Weighted clusters for the spin-1 Heisenberg model on the frustrated bilayer honeycomb lattice, J = (1, 0.8, 1)

Spins 1 sit on the infinite frustrated bilayer honeycomb lattice. Its 2D cell has four sites (A1 to A4), and A4(−1,0) is A4 shifted by (−1,0) cells. Each cell's 14 bonds form three symmetry classes:
class 1, J₁ = 1: A1–A4, A1–A4(−1,0), A1–A4(0,−1), A2–A3, A2–A3(1,0), A2–A3(0,1) (in a layer, making separate nets)
class 2, J₂ = 0.8: A1–A3, A2–A4 (rungs, making dimers)
class 3, J₃ = 1: A1–A2, A1–A2(−1,0), A1–A2(0,−1), A3–A4, A3–A4(−1,0), A3–A4(0,−1) (diagonals between the layers, making separate nets)
H = Σ J Sᵢ·Sⱼ counts each bond once, with ħ = 1. Bound the ground-state energy per site, e.

Bounds are rounded outwards (lower ones down, upper ones up), and a tiny safety margin can shift even round values. Gaps and percentages come from the printed numbers.

Let c₁, c₂, c₃ be the means of ⟨S·S⟩ over each class. Then e = 1.5 c₁ + 0.4 c₂ + 1.5 c₃. Adding angular momenta shows 3c₁ + 3c₃ ≥ −7 on a six-arm star (A1, A2, A4, A2(−1,0), A2(0,−1), A4(−1,0), A4(0,−1)) and 2c₁ + 2c₂ + 2c₃ ≥ −4 on a tetrahedron (A1, A2, A3, A4). Multiplying by 11/30 and 0.2 and summing gives e ≥ −3.3667.

Any state bounds e from above. These repeat a unit along the given cell vectors, perhaps with commuting or disjoint gates on top, so that interval arithmetic can evaluate them on the infinite lattice.
optimized unit | repeated by | e ≤
four unentangled spins | (1,0) (0,1) | −2.6 + 10⁻⁶
four spins with 14 commuting gates exp(−iθSᶻSᶻ), one a bond, in local axes | (1,0) (0,1) | −2.8601
two 10-site clusters | (2,−3) (1,1) | −2.7536
two 10-site clusters joined by six 3-site gates | (2,−3) (1,1) | −2.8216

For Anderson's cluster bound, spread one cell's total couplings, 6 for c₁, 1.6 for c₂ and 6 for c₃, over the matching terms in a cluster, to make an operator W. Averaged over its symmetry copies, ⟨W⟩ = 4e in the ground state, so e ≥ λ/4 for its lowest eigenvalue λ. The weights can be tuned, and other terms added with weights that cancel over equivalent places, since neither changes that average. These are six of 29 clusters tried with tuned weights, each the best trade-off of bound and simplicity in its size range, except V, picked as a weaker contrast:
I, A1 with two of its seven neighbours: A1, A4, A3
II, A1 with four of its seven neighbours: A1, A3, A4, A4(−1,0), A4(0,−1)
III, A1 with six of its seven neighbours: A1, A4, A4(−1,0), A4(0,−1), A2, A2(−1,0), A2(0,−1)
IV, a class-2 bond with its six neighbours: A1, A3, A2, A4, A2(−1,0), A2(0,−1), A4(−1,0), A4(0,−1)
V, a class-3 bond with six of its ten neighbours: A1, A2, A3, A4, A1(1,0), A1(0,1), A2(−1,0), A2(0,−1)
VI, a tetrahedron with six of its eight neighbours: A1, A2, A3, A4, A1(1,0), A1(0,1), A3(1,0), A3(0,1), A2(−1,0), A2(0,−1)

The table has certified lower bounds on e, with the number of free weights in brackets. The gap is from a row's best bound to the best trial state's energy, relative to that energy's magnitude, 2.8601.
cluster | sites | bonds by class | equal weights | tuned weights | added pair terms | added four-site terms | gap | seconds
I | 3 | 1+1+1 | −4.1001 | none free | none free | not run | 43% | <0.1
II | 5 | 3+1+3 | −3.6001 | none free | none free | none free | 26% | <0.1
III | 7 | 3+3+3 | −3.1001 | none free | −3.1001 (2) | −3.1001 (4) | 8.4% | 0.1
IV | 8 | 6+4+6 | −3.1001 | −3.1001 (1) | −3.1001 (2) | none free | 8.4% | 0.3
V | 8 | 6+2+6 | −3.4053 | −3.3501 (3) | −3.3501 (8) | −3.3501 (13) | 17% | 0.9
VI | 10 | 8+4+8 | −3.1830 | −3.1001 (10) | −3.1001 (36) | not run | 8.4% | 30
The 7 sites of III beat the 8 of V by 0.25.

Number the sites of III from 1 to 7. Equal weights put 2 for c₁ on 1–2, 1–3, 1–4; 8/15 for c₂ on 2–5, 3–6, 4–7; 2 for c₃ on 1–5, 1–6, 1–7. For total Sᶻ = 3, 4, 5, 6, 7, W's lowest levels are −12.4000, −12.4000, −12.4000, −0.4000, 13.6000, and no other sector goes below the least of them. Interval Cholesky factorization proves W ≥ −12.4001, so e ≥ −3.1001.

So −3.1001 ≤ e ≤ −2.8601, which is 0.2601 to 0.5001 below the unentangled state's −2.6. Diagonalizing 12 sites with periods (1,1) (1,−2) gives an uncertified −3.1000.
uncertified mean | optimum of cluster III | best trial state | difference × coefficient in e
c₁ | −1.1667 | −1.0867 | 0.1200
c₂ | 1.0000 | 1.0000 | 0.0000
c₃ | −1.1667 | −1.0867 | 0.1200
The last column adds up to 0.2400, which is cluster III's gap.

Reusing cluster III, without added terms, at other values of J₂ gives these bounds, beside its uncertified means:
J₂ | e ≥ | c₁ | c₂ | c₃
0.2 | −3.4001 | −1.17 | 1.00 | −1.17
0.4 | −3.3001 | −1.17 | 1.00 | −1.17
0.6 | −3.2001 | −1.17 | 1.00 | −1.17
1 | −3.0001 | −1.17 | 1.00 | −1.17
1.2 | −2.9001 | −1.17 | 1.00 | −1.17
1.6 | −2.8001 | −0.67 | −1.00 | −0.67
Used as a trial state at another J₂, the original ground state has energy e + (0.5 c₂)(J₂ − 0.8), which can't be below that row's bound. Since e ≤ −2.8601, J₂ = 1.6 gives c₂ ≥ (−2.8001 + 2.8601)/0.4 ≥ 0.150.